Covering a molecule with small reduced density matrices: 7 electrons in 6 orbitals of Ni(CN)₄⁻ with its C8–N9 bond stretched to 2.35 Å

Ni(CN)₄⁻, tetrahedral at the metal, with its C8–N9 bond stretched from 1.17 to 2.35 Å. Bond lengths in Å: Ni–C8 1.84. We keep 7 electrons in 6 localized ROHF/6-31G orbitals of the doublet, and freeze the other 74. Filled in the mean field: 1 = p(N9), 2 = σ(C8–N9), 3 = πz(Ni–C8). Half filled: 4 = d(Ni). Empty: 5 = πz*(Ni–C8), 6 = σ*(C8–N9).

H = Σ h_pq E_pq + ½ Σ (pq|rs)(E_pq E_rs − δ_qr E_ps), where E_pq = a_p†a_q + b_p†b_q, and a and b annihilate up and down electrons. Our bounds are for this finite model, defined by these rounded integrals, with h_pq = h_qp, (pq|rs) = (qp|rs) = (rs|pq) and all others zero. All energies are in millihartree.
h11 = −2383, h22 = −2434, h33 = −2105, h44 = −2068, h55 = −1940, h66 = −2303, h14 = −1, h24 = −4, h26 = 109, h35 = −15, h46 = −23
(11|11) = 673, (11|22) = 443, (11|33) = 184, (11|44) = 126, (11|55) = 149, (11|66) = 419, (22|22) = 463, (22|33) = 293, (22|44) = 190, (22|55) = 232, (22|66) = 461, (33|33) = 446, (33|44) = 422, (33|55) = 434, (33|66) = 343, (44|44) = 923, (44|55) = 637, (44|66) = 223, (55|55) = 567, (55|66) = 274, (66|66) = 497
(12|12) = 21, (16|16) = 17, (23|23) = 10, (24|24) = 2, (25|25) = 4, (26|26) = 181, (34|34) = 10, (35|35) = 166, (36|36) = 14, (45|45) = 25, (46|46) = 2, (56|56) = 7
(11|14) = 6, (11|24) = −12, (11|26) = −181, (11|35) = −36, (11|46) = 12, (22|14) = 2, (22|24) = −7, (22|26) = −45, (22|35) = −68, (22|46) = 8, (33|14) = −3, (33|24) = 8, (33|26) = 113, (33|35) = −10, (33|46) = −4, (44|14) = −5, (44|24) = 19, (44|26) = 65, (44|35) = 235, (44|46) = −20, (55|14) = −3, (55|24) = 14, (55|26) = 87, (55|35) = 136, (55|46) = −11, (66|14) = 1, (66|24) = −5, (66|26) = 1, (66|35) = −81, (66|46) = 7
(12|14) = −1, (12|16) = −18, (14|16) = 1, (14|26) = −4, (14|35) = −1, (23|25) = −5, (23|34) = 2, (23|36) = 11, (23|45) = 2, (23|56) = −7, (24|26) = 7, (24|35) = 8, (25|34) = 1, (25|36) = −6, (25|45) = 2, (25|56) = 5, (26|35) = −33, (26|46) = −6, (34|36) = 1, (34|45) = 15, (35|46) = −7, (36|56) = −8

We want to raise a lower bound on the energy E of the lowest doublet by treating small clusters of orbitals exactly. Which clusters should they be, and how much does it matter that they agree where they overlap? The variational 2-RDM (two-electron reduced density matrix) lower bound, or bootstrap, is a semidefinite program. Its unknowns are the one- and two-body moments (expectation values), and it minimizes ⟨H⟩ under conditions that the true state meets. The moments that it finds, the minimizer, need not be those of any state. They can be taken real, and averaged over spin rotations and the changes of orbitals' signs that leave H unchanged. For an open shell, averaging over rotations makes the program smaller but the bound weaker. We start with the sum rules ⟨N⟩ = 7, ⟨E_pq N⟩ = 7⟨E_pq⟩ and ⟨S²⟩ = ¾, and with ⟨O†O⟩ ≥ 0 for every O that removes two electrons (the P condition), adds two (Q) or moves one (G). At each step we try several further conditions, and keep the cheapest that gains at least two thirds as much as the best.

For orbital 1, say, α1 = a1†a1, β1 = b1†b1, α1′ = 1 − α1, n1 = E11, m1 = 2 − n1, q1 = n1 − 1, S1 is its spin, and z1, s1 and d1 project on zero, single and double occupation. A configuration lists the number of electrons in each orbital. The upper bound comes from a trial state, here the lowest doublet eigenvector, at −9385.223. Its main configurations, with their weights rounded down, are 222100 69.1%, 220120 10.0%, 202102 8.5%, 221110 7.8%, 200122 1.3%, 211111 1.3%. Numbers are computed in floating point unless they are called proved. Proved bounds are rounded outwards. Unproved energies and gains can be off by 1 in their last digit, as we round them so that they add up. Working uses the printed numbers, an expectation value given without working uses the unrounded moments, and a 0 may be a small number rounded.

Step 1. P, Q and G give −9401.740, which leaves a gap of 16.517. We show a few of the moments, rounded, in units of 10⁻³. We mostly pick ones that differ a lot from the trial state's, or that a test below depends on.
moment | meaning | trial state | minimizer
m3n6 | holes in πz(Ni–C8) times electrons in σ*(C8–N9) | 91 | 226
m3q4 | holes in πz(Ni–C8) times excess electrons in d(Ni) | 0 | −100
n5n6 | electrons in πz*(Ni–C8) times electrons in σ*(C8–N9) | 91 | 236
q4n5 | excess electrons in d(Ni) times electrons in πz*(Ni–C8) | −1 | −101
E62 | an electron from σ(C8–N9) to σ*(C8–N9) | 68 | 69
E43² | a pair from πz(Ni–C8) to d(Ni) | 0 | −8
E53² | a pair from πz(Ni–C8) to πz*(Ni–C8) | −599 | −662
Against the trial state, the minimizer changes the terms of H that move no electrons by +2.02. Among the others, it saves most on moving a pair from πz(Ni–C8) to πz*(Ni–C8) (−10.33), then an electron from σ(C8–N9) to σ*(C8–N9) (−4.17), then two electrons from σ(C8–N9) and πz(Ni–C8) to πz*(Ni–C8) and σ*(C8–N9) (−3.42).

Erdahl's T1 condition is ⟨O†O + OO†⟩ ≥ 0 for any sum O of products of three annihilators. The three-body terms cancel. T2 is like T1, but for products of a creator followed by two annihilators. The negative eigenvalues of the whole T1 matrix, over spin orbitals, add up to −658 in those units, with most weight on products of the orbitals 236 (23%), 345 (13%), 445 (11%) and 356 (11%). Those of T2 add up to −2902, led by 5†35 (6%), 5†26 (6%), 3†35 (5%) and 5†45 (5%).

To find the numbered tests, we scan thousands of simple inequalities at the minimizer, and pick a few that it breaks, favouring short ones with a large estimated gain.

(1) An orbital that is empty or doubly occupied acts as a spin ½ (Anderson's pseudospin), which adding a pair flips. W = ¼[(n3 − 1)(n4 − 1) − (E34² + E43²)] is a product of the pseudospins of πz(Ni–C8) and d(Ni). It is ¼ or −¾ if neither is singly occupied, and otherwise 0. So W ≤ ¼(1 − s4).
⟨¼(1 − s4) − W⟩ = ⟨¼ − ¼ q4 − ¼ s4 + ¼ m3q4 + ½ E43²⟩ = 250 − ¼(−25) − ¼(972) + ¼(−100) + ½(−8) = −15.75, which is impossible. The trial state gives 0.5.

(2) An odd number of electrons in p(N9) and πz*(Ni–C8) leaves a net spin. With Y = m1 + 2 q4 + n5 − 1 and T = S1 + S5, Y + 2Tz is odd, so its square is at least 1, and averaging over rotations gives 3Y² + 4T² ≥ 3.
⟨Y²⟩ = ⟨5 − m1 − 4 q4 − n5 + 2 z1 − 4 s4 + 2 d5 + 4 m1q4 + 2 m1n5 + 4 q4n5⟩ = 5000 − 8 − 4(−25) − 347 + 2(1) − 4(972) + 2(146) + 4(1) + 2(3) + 4(−101) = 757
⟨T²⟩ = ⟨¾ s1 + ¾ s5 + 2 S1·S5⟩ = ¾(7) + ¾(55) + 2(0) = 46.5
⟨3Y² + 4T² − 3⟩ = 3(757) + 4(46.5) − 3000 = −543, which is impossible. The trial state gives 25.7.

We can ask that a few orbitals have a positive reduced density matrix, with only the electron numbers and spins that the other orbitals can complete. Its higher moments are new unknowns, shared with any other condition on those orbitals.
A condition's cost is its number of Lagrange multipliers: one for an equation or inequality, and r(r + 1)/2 for each spin block with r rows, which makes 2034 for P, Q and G. Its least eigenvalue is that of its matrix at the current minimizer, in the moments' units, with a row for each distinct product of operators. Its gain is the rise in the bound when we add it and solve again. A density matrix has a row for each allowed state. Higher moments are chosen to make the least eigenvalue as large as possible, even where kept conditions share them.
We rank the small sets of orbitals by an estimate of their gain, and try the leading ones and a few others. Once we have kept two sets of four orbitals, we rank only sets of three, and try a set of four only if a test points to it or it was a runner-up in the last step.
condition | cost | least eigenvalue | gain
density matrix of {3,4} | 15 | −7.9 | 0.823
density matrix of {1,4,5} | 104 | −1.7 | 0.969
density matrix of {2,3,4} | 104 | −2.1 | 0.953
density matrix of {2,3,5} | 104 | −0.50 | 0.339
density matrix of {3,4,5} | 104 | −2.8 | 8.664
density matrix of {3,4,6} | 104 | −3.6 | 1.400
density matrix of {2,3,5,6} | 846 | −1.1 | 7.939
density matrix of {3,4,5,6} | 846 | −1.5 | 11.157
We keep the density matrix of {3,4,5}, and the gap falls to 7.853.

T2′ extends T2 by letting each of its two squares add its own single annihilators, on any of the same orbitals, to O. Braces limit O to some orbitals. Doublet or quartet limits O to that spin. Three-positivity is ⟨O†O⟩ ≥ 0 for every O with terms of degree one and three, with the three-body moments as new unknowns.
How much of that density matrix was needed? Each of these follows from it, and is tried in its place.
condition | cost | least eigenvalue | gain | part of its gain
T1 on {3,4,5} | 37 | −25 | 2.707 | 31%
quartet T2 on {3,4,5} | 45 | −16 | 0.853 | 10%
density matrices of {3,4}, {3,5} and {4,5} | 45 | −7.9 | 1.104 | 13%
T2′ on {3,4,5} | 606 | −49 | 4.670 | 54%
T1 on {3,4,5} plus T2′ on {3,4,5} | 643 | – | 4.815 | 56%
three-positivity on {3,4,5} | 1094 | −33 | 8.145 | 94%

Step 2. The unit is now 10⁻⁴.
moment | meaning | trial state | minimizer
z2 | σ(C8–N9) empty | 1092 | 1169
m2n6 | holes in σ(C8–N9) times electrons in σ*(C8–N9) | 4565 | 4849
S3·S6 | spin correlation of πz(Ni–C8) and σ*(C8–N9) | −13 | 163
S4·S6 | spin correlation of d(Ni) and σ*(C8–N9) | −63 | −197
E52E63 | electrons from σ(C8–N9) to πz*(Ni–C8) and from πz(Ni–C8) to σ*(C8–N9) | 1384 | 1887

(3) X = n6 − m2, the electrons in σ(C8–N9) and σ*(C8–N9) less 2, takes integer values, so X² ≥ X.
⟨X⟩ = ⟨n6 − m2⟩ = 2572 − 2465 = 107
⟨X²⟩ = ⟨m2 + n6 + 2 z2 + 2 d6 − 2 m2n6⟩ = 2465 + 2572 + 2(1169) + 2(1191) − 2(4849) = 59
⟨½X(X − 1)⟩ = ½(59) − ½(107) = −24, which is impossible. The trial state gives 9.6.

(4) W = S5·S6 − 3 S3·S6 vanishes unless σ*(C8–N9) has an unpaired electron. If only orbital 5 has one too, W ≥ −¾, and if only 3 has, W ≥ −¾. If both have, W is −½ in the quartet and ½ ± ½√13 in the doublets. So, rounding down, W ≥ −(11/8) s6.
⟨(11/8) s6 + S5·S6 − 3 S3·S6⟩ = (11/8)(189) + (−48) − 3(163) ≈ −277, which is impossible. The trial state gives 229.

An independent density matrix keeps its higher moments to itself, which matters only if it has two or more orbitals in common with another.
condition | cost | least eigenvalue | gain if independent | gain
density matrix of {2,6} | 15 | −3.0 | – | 0.055
density matrix of {2,3,6} | 104 | −21 | – | 0.773
density matrix of {3,5,6} | 104 | −27 | 0.649 | 0.650
density matrix of {4,5,6} | 104 | −40 | 0.849 | 0.878
density matrix of {2,3,4,5} | 846 | −14 | 1.948 | 1.948
density matrix of {2,3,5,6} | 846 | −11 | 3.229 | 3.229
density matrix of {3,4,5,6} | 846 | −15 | 2.493 | 2.493
We keep the density matrix of {2,3,5,6}, and the gap falls to 4.624.

Step 3.
moment | meaning | trial state | minimizer
z2 | σ(C8–N9) empty | 1092 | 1093
S2·S4 | spin correlation of σ(C8–N9) and d(Ni) | 9 | 321
S4·S6 | spin correlation of d(Ni) and σ*(C8–N9) | −63 | −156
E64 | an electron from d(Ni) to σ*(C8–N9) | 255 | 586
E52E63 | electrons from σ(C8–N9) to πz*(Ni–C8) and from πz(Ni–C8) to σ*(C8–N9) | 1384 | 1903

The negative eigenvalues of T1 add up to −5746, led by 256 (18%), 236 (14%), 345 (13%) and 246 (9%). Those of T2 add up to −24981, led by 5†35 (5%), 4†26 (5%), 2†25 (5%) and 5†45 (4%).

(5) The spin of d(Ni) can couple to σ(C8–N9) only while that holds one electron, and S2·S4 is −¾ in a singlet and ¼ in a triplet. So S2·S4 ≤ ¼ s2.
⟨¼ s2 − S2·S4⟩ = ¼(302) − 321 = −245.5, which is impossible. The trial state gives 40.

condition | cost | least eigenvalue | gain if independent | gain
density matrix of {2,4} | 15 | −134 | – | 0.114
density matrix of {1,5,6} | 104 | 0.01 | 0.000 | 0.000
density matrix of {2,3,4} | 104 | −43 | 0.794 | 0.956
density matrix of {2,4,5} | 104 | −44 | 0.736 | 0.777
density matrix of {4,5,6} | 104 | −26 | 0.669 | 0.714
density matrix of {2,3,4,5} | 846 | −16 | 2.309 | 2.413
density matrix of {2,4,5,6} | 846 | −15 | 1.883 | 2.196
density matrix of {3,4,5,6} | 846 | −11 | 2.001 | 2.219
The last addition has raised the gain of the density matrix of {2,3,4,5} from 1.948 to 2.413. We keep the density matrix of {2,3,4,5}, and the gap falls to 2.211.

Step 4.
moment | meaning | trial state | minimizer
m3n6 | holes in πz(Ni–C8) times electrons in σ*(C8–N9) | 913 | 1098
S4·S6 | spin correlation of d(Ni) and σ*(C8–N9) | −63 | −95
E64 | an electron from d(Ni) to σ*(C8–N9) | 255 | 522
E64n5 | an electron from d(Ni) to σ*(C8–N9), times electrons in πz*(Ni–C8) | 64 | 1550
E54E65 | electrons from d(Ni) to πz*(Ni–C8) and from πz*(Ni–C8) to σ*(C8–N9) | −77 | −954
Against the trial state, the minimizer changes the terms of H that move no electrons by +2.73. Among the others, it saves most on moving an electron from d(Ni) to σ*(C8–N9) (−2.49), then two electrons from σ(C8–N9) and πz(Ni–C8) to πz*(Ni–C8) and σ*(C8–N9) (−1.69), then an electron from σ(C8–N9) to σ*(C8–N9) (−1.16).

(6) This tests the amplitude for moving an electron from d(Ni) to σ*(C8–N9) with the T1 operators u = a2a5a6 and v = a2a4a5, writing (u,v) for ⟨u†v + vu†⟩.
(u,u) = ⟨α2α5α6 + α2′α5′α6′⟩ = ⟨½ m2 − ¼ m2n5 − ¼ m2n6 + ¼ n5n6 + ⅓ S2·S5 + ⅓ S2·S6 + ⅓ S5·S6⟩ = ½(2413) − ¼(1061) − ¼(4604) + ¼(1091) + ⅓(−11) + ⅓(−29) + ⅓(−105) ≈ 14.7
(v,v) = ⟨α2α4α5 + α2′α4′α5′⟩ = ⟨¼ m2 + ¼ n5 − ¼ m2q4 − ¼ m2n5 + ¼ q4n5 + ⅓ S2·S4 + ⅓ S2·S5 + ⅓ S4·S5⟩ = ¼(2413) + ¼(3356) − ¼(12) − ¼(1061) + ¼(−11) + ⅓(15) + ⅓(−11) + ⅓(139) ≈ 1219
(u,v) = ⟨a6†a4α2′ − a6†a4α5⟩ = ⟨⅙ E64m2 − ⅙ E64n5 + ⅙ E62E24 + ⅙ E54E65⟩ = ⅙(60) − ⅙(1550) + ⅙(−43) + ⅙(−954) = −414.5
For O = 4u + v, (O,O) = 16(14.7) + 1219 + 8(−414.5) ≈ −1862, which is impossible. The trial state gives 1479.

condition | cost | least eigenvalue | gain if independent | gain
density matrix of {1,2,3} | 104 | 0 | 0.000 | 0.000
density matrix of {2,4,6} | 104 | −9.8 | 0.284 | 0.387
density matrix of {3,4,6} | 104 | −15 | 0.622 | 0.789
density matrix of {4,5,6} | 104 | −15 | 0.571 | 0.681
density matrix of {2,4,5,6} | 846 | −6.2 | 1.041 | 1.452
density matrix of {3,4,5,6} | 846 | −9.8 | 1.492 | 1.622
We keep the density matrix of {3,4,5,6}, and the gap falls to 0.589.

Step 5. The unit is now 10⁻⁵.
moment | meaning | trial state | minimizer
m1 | holes in p(N9) | 82 | 290
m1q4 | holes in p(N9) times excess electrons in d(Ni) | 3 | 128
S3·S6 | spin correlation of πz(Ni–C8) and σ*(C8–N9) | −129 | −54
E64 | an electron from d(Ni) to σ*(C8–N9) | 2549 | 3466
E62E53 | electrons from σ(C8–N9) to σ*(C8–N9) and from πz(Ni–C8) to πz*(Ni–C8) | 6117 | 7729

The negative eigenvalues of T1 add up to −2039, led by 246 (18%), 445 (12%), 244 (10%) and 266 (10%). Those of T2 add up to −8955, led by 2†26 (11%), 6†26 (6%), 4†26 (6%) and 5†35 (5%).

(7) This tests the amplitude for moving an electron from d(Ni) to σ*(C8–N9) with the T1 operators u = a1a4b4, v = a1a4b6 and w = a1b4a6.
(u,u) = ⟨α1α4β4 + α1′α4′β4′⟩ = ⟨½ + ½ q4 − ½ s4 − ½ m1q4⟩ = 44
(v,v) = ⟨α1α4β6 + α1′α4′β6′⟩ = ⟨¼ m1 + ¼ n6 − ¼ m1q4 − ¼ m1n6 + ¼ q4n6 + ⅓ S1·S4 − ⅓ S1·S6 − ⅓ S4·S6⟩ = 6178
(w,w) = ⟨α1β4α6 + α1′β4′α6′⟩ = ⟨¼ m1 + ¼ n6 − ¼ m1q4 − ¼ m1n6 + ¼ q4n6 − ⅓ S1·S4 + ⅓ S1·S6 − ⅓ S4·S6⟩ = 6208
(u,v) = ⟨−b6†b4α1′ + b6†b4α4⟩ = ⟨½ E64 − ½ E64m4 − ⅓ E64m1 + ⅙ E61E14⟩ = 482
(u,w) = ⟨a6†a4α1′ − a6†a4β4⟩ = ⟨−½ E64 + ½ E64m4 + ⅙ E64m1 + ⅙ E61E14⟩ = −476
(v,w) = ⟨−a4†b6†b4a6⟩ = ⟨⅔ S4·S6⟩ = −461
For O = 15u − v + w, (O,O) = 225(44) + 6178 + 6208 − 30(482) + 30(−476) − 2(−461) = −5532, which is impossible. The trial state gives 6740.

condition | cost | least eigenvalue | gain if independent | gain
density matrix of {1,2,3} | 104 | 0.01 | 0.000 | 0.000
density matrix of {1,2,4} | 104 | −2.0 | 0.009 | 0.028
density matrix of {1,3,6} | 104 | 0.03 | 0.000 | 0.000
density matrix of {1,4,6} | 104 | −4.7 | 0.043 | 0.046
density matrix of {2,4,6} | 104 | −23 | 0.114 | 0.211
We keep the density matrix of {2,4,6}, and the gap falls to 0.378.

These five additions cost 2746. Leaving out each addition in turn would lose 0.000, 3.155, 1.760, 1.446 and 0.211. So the density matrix of {3,4,5} could now be dropped. For comparison, P, Q and G would leave 4.522 with the density matrices of all triples at a cost of 2080, or 8.210 with all of T1 at a cost of 2695, or 2.373 with all of T2′ at a cost of 30201.

For the member of the multiplet with Sz = S, which S₊ annihilates, instead of the average over rotations, P, Q and G alone would cost 5772 and leave an energy gap of 10.643.

For the conditions that we kept, the Lagrange multipliers write H as a constant plus terms with nonnegative expectation values (a sum-of-squares certificate, too long to print). Rounding them and the trial state, checking in exact arithmetic and rounding the result outwards proves −9385.602 ≤ E ≤ −9385.222.
Evaluating the certificate in the trial state shows where the remaining gap is, rounded so as to add up: 0.027 in Q, 0.118 in G, 0.044 in the density matrix of {2,3,5,6}, 0.089 in the density matrix of {2,3,4,5}, 0.058 in the density matrix of {3,4,5,6} and 0.042 in the density matrix of {2,4,6}. The other conditions have under 0.001 each.